The quantum defect of the 1s nf series around a charge 6 with an inner particle of mass 2 and charge −1

In atomic units and in the continuum, with a fixed centre, H = p₁²/4 + p₂²/2 − 6/r₁ − 6/r₂ + 1/r₁₂. Write its levels with L = 3 and odd parity as −36 + εₙ, for n = 4, 5, …, and bound εₙ.

Final and intermediate bounds are rounded outwards (lower ones down, upper ones up), with their coefficients rounded in the safe direction. Gaps come from the printed bounds.

1. Projection. Let P put particle 1 in e^(−12r), at −36. States orthogonal to P lie above −9 − 18 = −27 even without repulsion. As ⟨r₁²⟩ = 1/48 ≤ 0.145², Pr₁₂P ≤ √(r² + 0.145²)P, with r = r₂. By Cauchy–Schwarz 1/r₁₂ ≥ P(Pr₁₂P)⁻¹P, so the εₙ lie above the f levels of V = −6/r + 1/√(r² + 0.145²).

2. Tangents. With y = r/0.145, the repulsion is 0.145f(y)/r², where f = y²/√(1 + y²). Its slope y(y² + 2)/(1 + y²)^(3/2) rises until y = √2 and then stays above 1, so f lies above its tangents of slope at most 1, whose coefficients are rounded down here. Each gives a Coulomb potential with a 1/r² term, which is solved by lowering ℓ and n by some δ. The rows include the best of six tangents tried.
At y = 8/15, the line 0.836y − 0.196 gives V ≥ −5.164/r − 0.0285/r², δ = 3.5 − √(3.5² − 0.057) ≤ 0.00816 and ε₄ ≥ −5.164²/(2·3.99184²) ≥ −0.83676.
At y = 3/4, the line 0.984y − 0.288 gives V ≥ −5.016/r − 0.0418/r², δ = 3.5 − √(3.5² − 0.0836) ≤ 0.0120 and ε₄ ≥ −5.016²/(2·3.988²) ≥ −0.79100.
At y² = (√5 − 1)/2, the line y − 0.301 gives V ≥ −5/r − 0.0437/r², δ = 3.5 − √(3.5² − 0.0874) ≤ 0.0126 and ε₄ ≥ −5²/(2·3.9874²) ≥ −0.78620.

3. Trial states. The cloud of e^(−12r) has the potential 1/r − (12 + 1/r)e^(−24r) < 1/r. So outer orbitals of charge 5 give εₙ ≤ −25/(2n²), by min–max. In particular ε₄ ≤ −25/32 = −0.78125.

Result: −0.78620 ≤ ε₄ ≤ −0.78125. Relative to the fully screened binding energy, 25/32, the gaps are 7.1% (slope 0.836), 1.2% (slope 0.984) and 0.63% (slope 1). Higher up, with the best of these lines each time:
−0.5026 ≤ −5²/(2·4.9874²) ≤ ε₅ ≤ −1/2 = −0.5
−0.3487 ≤ −5²/(2·5.9874²) ≤ ε₆ ≤ −25/72 ≤ −0.3472
−0.19593 ≤ −5²/(2·7.9874²) ≤ ε₈ ≤ −25/128 ≤ −0.19531
−0.031290 ≤ −5²/(2·19.9874²) ≤ ε₂₀ ≤ −1/32 = −0.03125
Every member's quantum defect lies between 0 and 0.0126.

Second case. With a fixed centre, H = p₁²/4 + p₂²/2 − 8/r₁ − 8/r₂ + 1/r₁₂. Write its levels with L = 3 and odd parity as −64 + εₙ, for n = 4, 5, …, and bound εₙ.

1. Projection. Let P put particle 1 in e^(−16r), at −64. States orthogonal to P lie above −16 − 32 = −48 even without repulsion. As ⟨r₁²⟩ = 3/256 ≤ 0.109², Pr₁₂P ≤ √(r² + 0.109²)P, with r = r₂. By Cauchy–Schwarz 1/r₁₂ ≥ P(Pr₁₂P)⁻¹P, so the εₙ lie above the f levels of V = −8/r + 1/√(r² + 0.109²).

2. Tangents. With y = r/0.109, the repulsion is 0.109f(y)/r², where f = y²/√(1 + y²).
At y = 8/15, the line 0.836y − 0.196 gives V ≥ −7.164/r − 0.0214/r², δ = 3.5 − √(3.5² − 0.0428) ≤ 0.00612 and ε₄ ≥ −7.164²/(2·3.99388²) ≥ −1.60876.
At y = 3/4, the line 0.984y − 0.288 gives V ≥ −7.016/r − 0.0314/r², δ = 3.5 − √(3.5² − 0.0628) ≤ 0.00899 and ε₄ ≥ −7.016²/(2·3.99101²) ≥ −1.54520.
At y² = (√5 − 1)/2, the line y − 0.301 gives V ≥ −7/r − 0.0329/r², δ = 3.5 − √(3.5² − 0.0658) ≤ 0.00942 and ε₄ ≥ −7²/(2·3.99058²) ≥ −1.53849.

3. Trial states. The cloud of e^(−16r) has the potential 1/r − (16 + 1/r)e^(−32r) < 1/r. So outer orbitals of charge 7 give εₙ ≤ −49/(2n²), by min–max. In particular ε₄ ≤ −49/32 = −1.53125.

Result: −1.53849 ≤ ε₄ ≤ −1.53125. Relative to the fully screened binding energy, 49/32, the gaps are 5.1% (slope 0.836), 0.91% (slope 0.984) and 0.47% (slope 1). Higher up, with the best of these lines each time:
−0.9838 ≤ −7²/(2·4.99058²) ≤ ε₅ ≤ −49/50 = −0.98
−0.6827 ≤ −7²/(2·5.99058²) ≤ ε₆ ≤ −49/72 ≤ −0.6805
−0.38372 ≤ −7²/(2·7.99058²) ≤ ε₈ ≤ −49/128 ≤ −0.38281
−0.061308 ≤ −7²/(2·19.99058²) ≤ ε₂₀ ≤ −49/800 = −0.06125
Every member's quantum defect lies between 0 and 0.00942.

Third case. With a fixed centre, H = p₁²/4 + p₂²/2 − 12/r₁ − 12/r₂ + 1/r₁₂. Write its levels with L = 3 and odd parity as −144 + εₙ, for n = 4, 5, …, and bound εₙ.

1. Projection. Let P put particle 1 in e^(−24r), at −144. States orthogonal to P lie above −36 − 72 = −108 even without repulsion. As ⟨r₁²⟩ = 1/192 ≤ 0.0722², Pr₁₂P ≤ √(r² + 0.0722²)P, with r = r₂. By Cauchy–Schwarz 1/r₁₂ ≥ P(Pr₁₂P)⁻¹P, so the εₙ lie above the f levels of V = −12/r + 1/√(r² + 0.0722²).

2. Tangents. With y = r/0.0722, the repulsion is 0.0722f(y)/r², where f = y²/√(1 + y²).
At y = 8/15, the line 0.836y − 0.196 gives V ≥ −11.164/r − 0.0142/r², δ = 3.5 − √(3.5² − 0.0284) ≤ 0.00406 and ε₄ ≥ −11.164²/(2·3.99594²) ≥ −3.9028.
At y = 3/4, the line 0.984y − 0.288 gives V ≥ −11.016/r − 0.0208/r², δ = 3.5 − √(3.5² − 0.0416) ≤ 0.00595 and ε₄ ≥ −11.016²/(2·3.99405²) ≥ −3.8036.
At y² = (√5 − 1)/2, the line y − 0.301 gives V ≥ −11/r − 0.0218/r², δ = 3.5 − √(3.5² − 0.0436) ≤ 0.00624 and ε₄ ≥ −11²/(2·3.99376²) ≥ −3.7931.

3. Trial states. The cloud of e^(−24r) has the potential 1/r − (24 + 1/r)e^(−48r) < 1/r. So outer orbitals of charge 11 give εₙ ≤ −121/(2n²), by min–max. In particular ε₄ ≤ −121/32 ≤ −3.7812.

Result: −3.7931 ≤ ε₄ ≤ −3.7812. Relative to the fully screened binding energy, 121/32, the gaps are 3.2% (slope 0.836), 0.59% (slope 0.984) and 0.31% (slope 1). Higher up, with the best of these lines each time:
−2.4261 ≤ −11²/(2·4.99376²) ≤ ε₅ ≤ −121/50 = −2.42
−1.6841 ≤ −11²/(2·5.99376²) ≤ ε₆ ≤ −121/72 ≤ −1.6805
−0.9468 ≤ −11²/(2·7.99376²) ≤ ε₈ ≤ −121/128 ≤ −0.9453
−0.151345 ≤ −11²/(2·19.99376²) ≤ ε₂₀ ≤ −121/800 = −0.15125
Every member's quantum defect lies between 0 and 0.00624.